Boundary terms in a cluster bound for the periodic Anderson model on the dimerized chain at n = 2

Spin-½ electrons move on an infinite one-dimensional lattice with sites A and B in each cell. Each site i also has a second orbital, labelled i′. Each cell's bonds, with the far end's cell offset in brackets, are of two types:
  α (strong): A–B, with t = 1
  β (weak): B–A(1), with t = 0.8
Each site has two bonds.

  H = −Σ_bonds t T_ij + Σ_sites [U₂ d_i′ + ε′ n_i′ − v T_ii′],

with T_ij = Σ_σ (c†_iσ c_jσ + h.c.), n_i = n_i↑ + n_i↓ and d_i = n_i↑ n_i↓. Here U₂ = 4, ε′ = −1 and v = 0.5. There are n = 2 electrons per site, or 4 per cell, and e is the ground-state energy per site.

Take the cluster A0 B0 A1, with sites numbered 1 to 3 in that order. Sites are named by position, so B1 is site B of cell 1. Which equalities between the means of equivalent operators raise its lower bound on e most, once the weights of H's own terms are optimized?

Bounds are rounded outwards (lower ones down, upper ones up). Gaps and percentages come from the printed numbers.

Averaging a ground state over the lattice's symmetries keeps its energy and gives equivalent terms equal means. All sites are equivalent. So if a cluster operator h has the same total coefficient, for each type of term, as one cell of H − μ Σ (n_i + n_i′), then 2e − 4μ = ⟨h⟩, which is at least the lowest level λ of h over all sectors of particle number and Sᶻ. Each bound has its own best μ, and a cluster's means refer to a mixture of the lowest states of h with the right density. The cluster has the bonds α 12, β 23. Equal weights give
  h = −(1/3)(T_11′ + T_22′ + T_33′) − T_12 − 0.8 T_23 + (8/3)(d_1′ + d_2′ + d_3′) − (2/3)(n_1′ + n_2′ + n_3′) − μ[(2/3)(n_1 + n_1′ + n_2 + n_2′ + n_3 + n_3′)],
and e ≥ −2.4651 at μ ≈ 0.00. The largest sector has 400 states. Some of the means that should agree are (uncertified)
  d_1′ 0.014, d_2′ 0.007, d_3′ 0.023;
  n_1′ 0.948, n_2′ 0.987, n_3′ 0.899;
  T_11′ 0.632, T_22′ 0.323, T_33′ 1.050;
  n_1 1.064, n_2 1.010, n_3 1.092.
The optimized weights, at μ = 0.06, round to
  h = −T_22′ − T_12 − 0.8 T_23 + 8 d_2′ − 2.12 n_2′ − 0.01 n_1 − 0.12 n_2 + 0.01 n_3.
With 0, 1, 2, … electrons the lowest levels are about 0.00, −2.65, −4.35, −5.039, −5.039, −5.039, −5.039, −5.039, −5.037, −5.035, −4.12, −2.53, 3.52. The proved minimum gives e ≥ [−5.0392 + 0.06 × 4]/2 = −2.3996. A separate certificate, not shown, has less rounded coefficients, and its own minimum over all particle numbers gives −2.3985.

Upper bounds come from trial states. Uncorrelated sites, filled at random so as to minimize just the on-site terms, have energy about −1.4812. A Hartree–Fock state (local spins up to 0.48 per orbital, hardly any net spin) gives e ≤ −2.2681. Matrix-product states of bond dimension 16, 40 and 100 give e ≤ −2.2703, −2.2750 and −2.2757. A gap is the distance from a lower bound to −2.2757, relative to the energy −1.4812 + 2.2757 = 0.7945 gained over the uncorrelated sites.

If operators F and G are equivalent in the lattice, a multiple of F − G may be added to h, and the best one forces ⟨F⟩ = ⟨G⟩. We write S_i for the spin at i, X_ij = Σ_σ (c†_iσ c_jσ + h.c.) n_i,−σ and Y_ij = Σ_σ (c†_iσ c_jσ + h.c.)(n_i,−σ − n_j,−σ)². For the five types of operator whose means disagree most, among simple ones on up to three orbitals, imposing just the most violated relation gives
  n_1 S_2·S_2′ − n_2 S_1·S_1′, with mean 0.131: e ≥ −2.3923;
  S_2·S_2′ − S_1·S_1′, with mean 0.129: e ≥ −2.3877;
  n_1′ S_2·S_2′ − n_2′ S_1·S_1′, with mean 0.126: e ≥ −2.3884;
  X_23′ − X_32′, with mean 0.108: e ≥ −2.3985;
  T_1′2 − T_12′, with mean 0.106: e ≥ −2.3973.
Each step below makes such trials and keeps the best, reoptimizing all coefficients. An arrow is a translation, and ~ another symmetry.
step | F | G | their sites | ⟨F⟩, ⟨G⟩ before | both after | lower bound | its rise as a share of the starting gap
1 | S_2·S_2′ | S_1·S_1′ | B0 ~ A0 | −0.069, −0.198 | −0.075 | −2.3877 | 8.8%
2 | S_1·S_1′ | S_3·S_3′ | A0 → A1 | −0.075, −0.293 | −0.077 | −2.3846 | 2.5%
3 | Y_33′ | Y_22′ | A1 ~ B0 | 0.350, 0.278 | 0.278 | −2.3845 | 0.1%
4 | T_1′2 | T_12′ | A0 B0 ~ A0 B0 | −0.039, −0.101 | −0.047 | −2.3844 | 0.1%
5 | T_23′ | T_2′3 | B0 A1 ~ B0 A1 | −0.017, −0.115 | −0.057 | −2.3832 | 1.0%
6 | X_2′3 | X_3′2 | B0 A1 ~ A1 B0 | 0.076, 0.030 | 0.037 | −2.3823 | 0.7%
7 | X_2′1 | X_1′2 | B0 A0 ~ A0 B0 | 0.122, 0.051 | 0.084 | −2.3765 | 4.7%
8 | X_2′3′ | X_3′2′ | B0 A1 ~ A1 B0 | −0.043, −0.067 | −0.022 | −2.3764 | 0.1%
9 | n_3 S_2′·S_3′ | n_2 S_2′·S_3′ | A1 B0 ~ B0 A1 | −0.056, −0.155 | −0.166 | −2.3764 | 0%

At step 7 the largest mismatch, 0.127 between S_2·S_3′ and S_2′·S_3, would have gained 0.0005, against 0.0058 for the one kept.

Optimizing the weights of H's terms imposes 8 relations and gives −2.3985. Whole families (on any orbitals, primed or not), with P_ij = c†_i↑ c†_i↓ c_j↓ c_j↑ + h.c., S_ij = ½ c†_i σ c_j + h.c. (σ being the Pauli matrices) and R_kij = c†_k↑ c†_k↓ (c_i↓ c_j↑ + c_j↓ c_i↑) + h.c., add to that:
family | more relations | lower bound | share of that gap closed
+ S_i·S_j | 4 | −2.3841 | 12%
+ n_k S_i·S_j | 12 | −2.3841 | 12%
+ X_ij | 12 | −2.3917 | 5.5%
+ P_ij | 4 | −2.3932 | 4.3%
+ n_i n_j | 4 | −2.3933 | 4.2%
+ n_k n_i n_j | 4 | −2.3936 | 4.0%
+ d_k S_i·S_j | 12 | −2.3940 | 3.7%
+ n_k T_ij | 12 | −2.3942 | 3.5%
+ n_i d_j | 12 | −2.3945 | 3.3%
+ Y_ij | 4 | −2.3949 | 2.9%
+ d_k T_ij | 12 | −2.3951 | 2.8%
+ T_ij | 2 | −2.3959 | 2.1%
+ d_i | 2 | −2.3967 | 1.5%
+ d_i d_j | 4 | −2.3971 | 1.1%
+ R_kij | 12 | −2.3973 | 1.0%
+ S_k·S_ij | 12 | −2.3976 | 0.7%
+ the families on up to two orbitals together | 48 | −2.3762 | 18%
+ the families on up to three orbitals together | 124 | −2.3759 | 18%
The first eight families' largest mismatches at the optimized weights are S_2·S_2′ −0.069 against S_1·S_1′ −0.198; n_1 S_2·S_2′ −0.073 against n_2 S_1·S_1′ −0.204; X_23′ 0.002 against X_32′ −0.106; P_1′2 0.000 against P_12′ −0.012; n_1′ n_2 0.999 against n_1 n_2′ 0.984; n_1 n_1′ n_2 0.741 against n_1 n_2 n_2′ 0.704; d_1 S_2·S_2′ −0.028 against d_2 S_1·S_1′ −0.054; n_1 T_1′2 −0.192 against n_2 T_12′ −0.296.
The last row took 72 s from a warm start, and the nine chosen relations reach 98% of its gain over their starting point.

The gap 0.1002 of the best bound splits among the terms of H by the difference of their uncertified means:
term | coefficient per site | mean in the bound | in the best trial state | part of the gap
d_i′ | 4 | 0.009 | 0.011 | 0.008
n_i′ | −1 | 0.978 | 0.966 | 0.012
T_ii′ | −0.5 | 0.426 | 0.501 | −0.038
T_ij on α bonds | −0.5 | 1.490 | 1.511 | −0.011
T_ij on β bonds | −0.4 | 1.192 | 0.870 | 0.129

Result: −2.3759 ≤ e ≤ −2.2757, a gap of 13%. The lower bound comes from adding the families on up to three orbitals together, by a separate certificate that is not shown.